A renormalized lower bound for the XXZ chain with three-spin hopping

Each site n ∈ ℤ has a spin ½, with Pauli matrices Xₙ, Yₙ, Zₙ, and

H = Σₙ [XₙXₙ₊₁ + YₙYₙ₊₁ + 2 (XₙZₙ₊₁Xₙ₊₂ + YₙZₙ₊₁Yₙ₊₂) − ZₙZₙ₊₁].

Bound the ground-state energy per site, e, by consistent marginals that a matrix-product tensor compresses.

Bounds are rounded outwards (lower ones down, upper ones up). Gaps come from the printed numbers.

Turning every second spin by π about z makes the summand −XₙXₙ₊₁ − YₙYₙ₊₁ + 2 (XₙZₙ₊₁Xₙ₊₂ + YₙZₙ₊₁Yₙ₊₂) − ZₙZₙ₊₁, and all below is in that frame. Take the matrix-product state with A(↑) = [[−4, 3], [−3, 1]] and A(↓) = [[8, 2], [−2, 6]]. On the entries 11, 12, 22 of a symmetric M, its transfer map M → ΣAMAᵀ is [[80, 8, 13], [−4, 31, 15], [13, −30, 37]], with leading eigenvalue 83.62. Contracting with the left and right fixed points [[0.783, −0.002], [−0.002, 0.217]] and [[0.783, 0.002], [0.002, 0.217]] (shown rounded) gives ⟨XₙXₙ₊₁⟩ = 0.4887, ⟨YₙYₙ₊₁⟩ = 0.3507, ⟨XₙZₙ₊₁Xₙ₊₂⟩ = −0.4100, ⟨YₙZₙ₊₁Yₙ₊₂⟩ = −0.1971 and ⟨ZₙZₙ₊₁⟩ = 0.1229, so e ≤ −2.176. Bond dimension χ = 48 gives e ≤ −2.714. The best product state found has −1.770, which puts the correlation energy at about 0.944. Gaps to −2.714, in brackets below, are fractions of that.

Minimizing the energy over density matrices of a window whose left and right marginals agree gives e ≥ −4.209 on 3 sites (158%), −4.00001 on 4 (136%), −3.100 on 5 (41%), −3.02601 on 6 (33%), −3.016 on 7 (32%) and −2.889 on 8 (19%), the last in 11 s.

Beyond six sites, keep only ω = (1⊗W⊗1)ρ(1⊗W⊗1)ᵀ, of side 4χ², where W sends the inner spins to the product of their matrices: ↑↑ → [[7, −9], [9, −8]], ↑↓ → [[−38, 10], [−26, 0]], ↓↑ → [[−38, 26], [−10, 0]], ↓↓ → [[60, 28], [−28, 32]], and so on. If R and L multiply in one more spin's matrix on the right and on the left, the next length's ω′ ⪰ 0 has tr_right ω′ = (1⊗R)ω(1⊗R)ᵀ and tr_left ω′ = (L⊗1)ω(L⊗1)ᵀ. The state is also averaged over the rotation by π about z, which the six-site ρ must respect. The true state meets all these conditions whatever the tensor, so each entry below is a lower bound on e. A column ends when it stalls, closes the gap or grows costly.

sites | side of ρ | the tensor above | a χ = 3 tensor with energy −2.277 | a χ = 4 tensor with energy −2.555
8 | 256 | −3.010 (31%), 0.1 s | −2.911 (21%), 0.2 s | −2.897 (19%), 2 s
12 | 4096 | −3.009 (31%), 0.2 s | −2.890 (19%), 0.8 s | −2.850 (14%), 8 s
16 | 65536 | not run | −2.888 (18%), 2 s | −2.843 (14%), 16 s
24 | 2²⁴ | not run | not run | −2.839 (13%), 30 s

Compression leaves a gap of 0.125 at best in this table, 1.4 times smaller than the 0.175 of eight full sites. A random χ = 2 tensor gives −3.018 (32%) on 12 sites. Altogether −2.839 ≤ e ≤ −2.714. The lower bound comes from the table's entry for 24 sites and χ = 4, and the upper from the state with χ = 48, by separate certificates that are not printed.

uncertified mean, in the turned frame | optimum on 24 sites, χ = 4 | a trial state of large χ
XₙXₙ₊₁ | 0.1258 | 0.1512
YₙYₙ₊₁ | 0.1328 | 0.1387
XₙZₙ₊₁Xₙ₊₂ | −0.6594 | −0.6351
YₙZₙ₊₁Yₙ₊₂ | −0.6118 | −0.5566
ZₙZₙ₊₁ | 0.0374 | 0.0386